The spin of six strongly repelling electrons on a seven-site cluster with 10 bonds

The seven sites have one orbital each, and the 10 bonds are 1–2–…–7, 1–5, 4–6, 4–7 and 5–7. The Hamiltonian is H = −t Σ hᵢⱼ + U Σ nᵢ↑nᵢ↓, where hᵢⱼ = Σσ (c†ᵢσ cⱼσ + h.c.) hops along a bond. Here t = −1, so energies are in units of |t|.

This finite Hubbard model holds six electrons, and E(S) is its lowest energy with total spin S. Which spin does the ground state have at large U, and from which U on can that be proved?

Each U that suffices for the proof is rounded up, as are bounds marked ≤, and any U up to which a trial state wins is rounded down. Ratios and percentages come from the printed numbers.

The one-electron levels are −1.816794, −1.618034, −1, −0.753937, 0.618034, 1.367473 and 3.203257. The fully polarized state fills the lowest six, for an energy of −3.2033 at any U. There is one hole, and the product of the matrix elements −t is positive around every loop, so Nagaoka's theorem puts that state among the lowest at U = ∞. Let T be the hopping, P project on states with no doubly occupied site, and Q = 1 − P. At U = ∞ only PTP is left.

S | multiplets in P | in Q | lowest of T | lowest of PTP
0 | 35 | 455 | −8.8697 | −3.177883
1 | 63 | 525 | −8.6236 | −3.194786
2 | 35 | 105 | −6.3875 | −3.192742
3 | 7 | 0 | −3.2033 | −3.203257

The septet wins at U = ∞, and since that state feels no repulsion, its energy E* ≈ −3.203257 is an upper bound at every U. For another spin, let γ be the height of PTP above E*, and κ the depth of T below E*, so that Q(H − E*)Q ≥ U − κ. With B = QTP, the Schur complement shows that this spin lies above E* once U > κ + ‖B(PTP − E*)⁻¹B†‖, and more crudely once U > κ + ‖B‖²/γ. For S = 1 the crude value is about 5.4203 + 19.20/0.008471. Keeping all of QHQ gives the exact U at which the spin passes E*. Each value is rounded up and verified (0.3 s in all), and covers every larger U.

S | κ | γ | ‖B‖² | U that suffices: crude | with the resolvent | with all of QHQ
0 | 5.6664 | 0.025374 | 22.38 | 888 | 233 | 226
1 | 5.4203 | 0.008471 | 19.20 | 2272 | 1152 | 1146
2 | 3.1842 | 0.010515 | 13.30 | 1269 | 228 | 224

So the ground state is a septet for every U ≥ 1146. The crude test asks for 1.98 times that, and the resolvent for 1.01 times. Trial states show where full polarization fails. Moving the top electron to the lowest orbital with its spin reversed gains 3.1843, and costs U times the double occupancy Σ⟨nᵢ↑⟩⟨nᵢ↓⟩ = 2×0.7494×0.2104 + 0.5295×0.2549 + 2×0.7485×0.1078 + 2×0.7373×0.0544 ≈ 0.692. A Gutzwiller factor g on the doubly occupied amplitudes trades one for the other.

g | ⟨T⟩ − E* ≤ | double occupancy ≤ | beats E* for U <
1 | −3.1842 | 0.69185 | 4.60
0.7 | −3.0297 | 0.52384 | 5.78
0.5 | −2.6068 | 0.35951 | 7.25
0.3 | −1.7143 | 0.16810 | 10.19
0.2 | −1.0666 | 0.08241 | 12.94
0.1 | −0.3275 | 0.02196 | 14.91
0.05 | 0.0520 | 0.00559 | never

The best state with one reversed spin beats E* up to U = 223, and one with S = 1 up to 1145. The threshold for full polarization therefore lies between 1145 and 1146. The table's best Gutzwiller state gets to 1% of the latter. Uncertified values of E(S) − E*, for the spins that depend on U, are:

U | S = 0 | S = 1 | S = 2
10 | −0.831 | −1.129 | −0.636
20 | −0.282 | −0.552 | −0.312
50 | −0.092 | −0.210 | −0.105
100 | −0.032 | −0.098 | −0.036
200 | −0.003 | −0.044 | −0.002
500 | 0.014 | −0.012 | 0.006
1000 | 0.020 | −0.001 | 0.008

Other electron numbers N < 7 go the same way.

N | E* | other S | κ | γ | ‖B‖² | U with the resolvent | with all of QHQ
2 | −3.4348 (S = 1) | 0 | 0.1988 | 0.1228 | 13.42 | 6.22 | 2.59
3 | −4.4348 (S = 3/2) | 1/2 | 0.8168 | 0.1623 | 14.09 | 10.1 | 6.28
4 | −5.1888 (S = 2) | 0 | 1.6809 | 0.6156 | 19.99 | 10.9 | 6.22
4 | the same | 1 | 1.0628 | 0.1050 | 14.46 | 23.9 | 20.2
5 | −4.7401 (S = 3/2) | 1/2 | 3.1296 | 0.0150 | 20.18 | 302 | 297
5 | the same | 5/2 | −0.1694 | 0.1694 | 0.00 | 0 | 0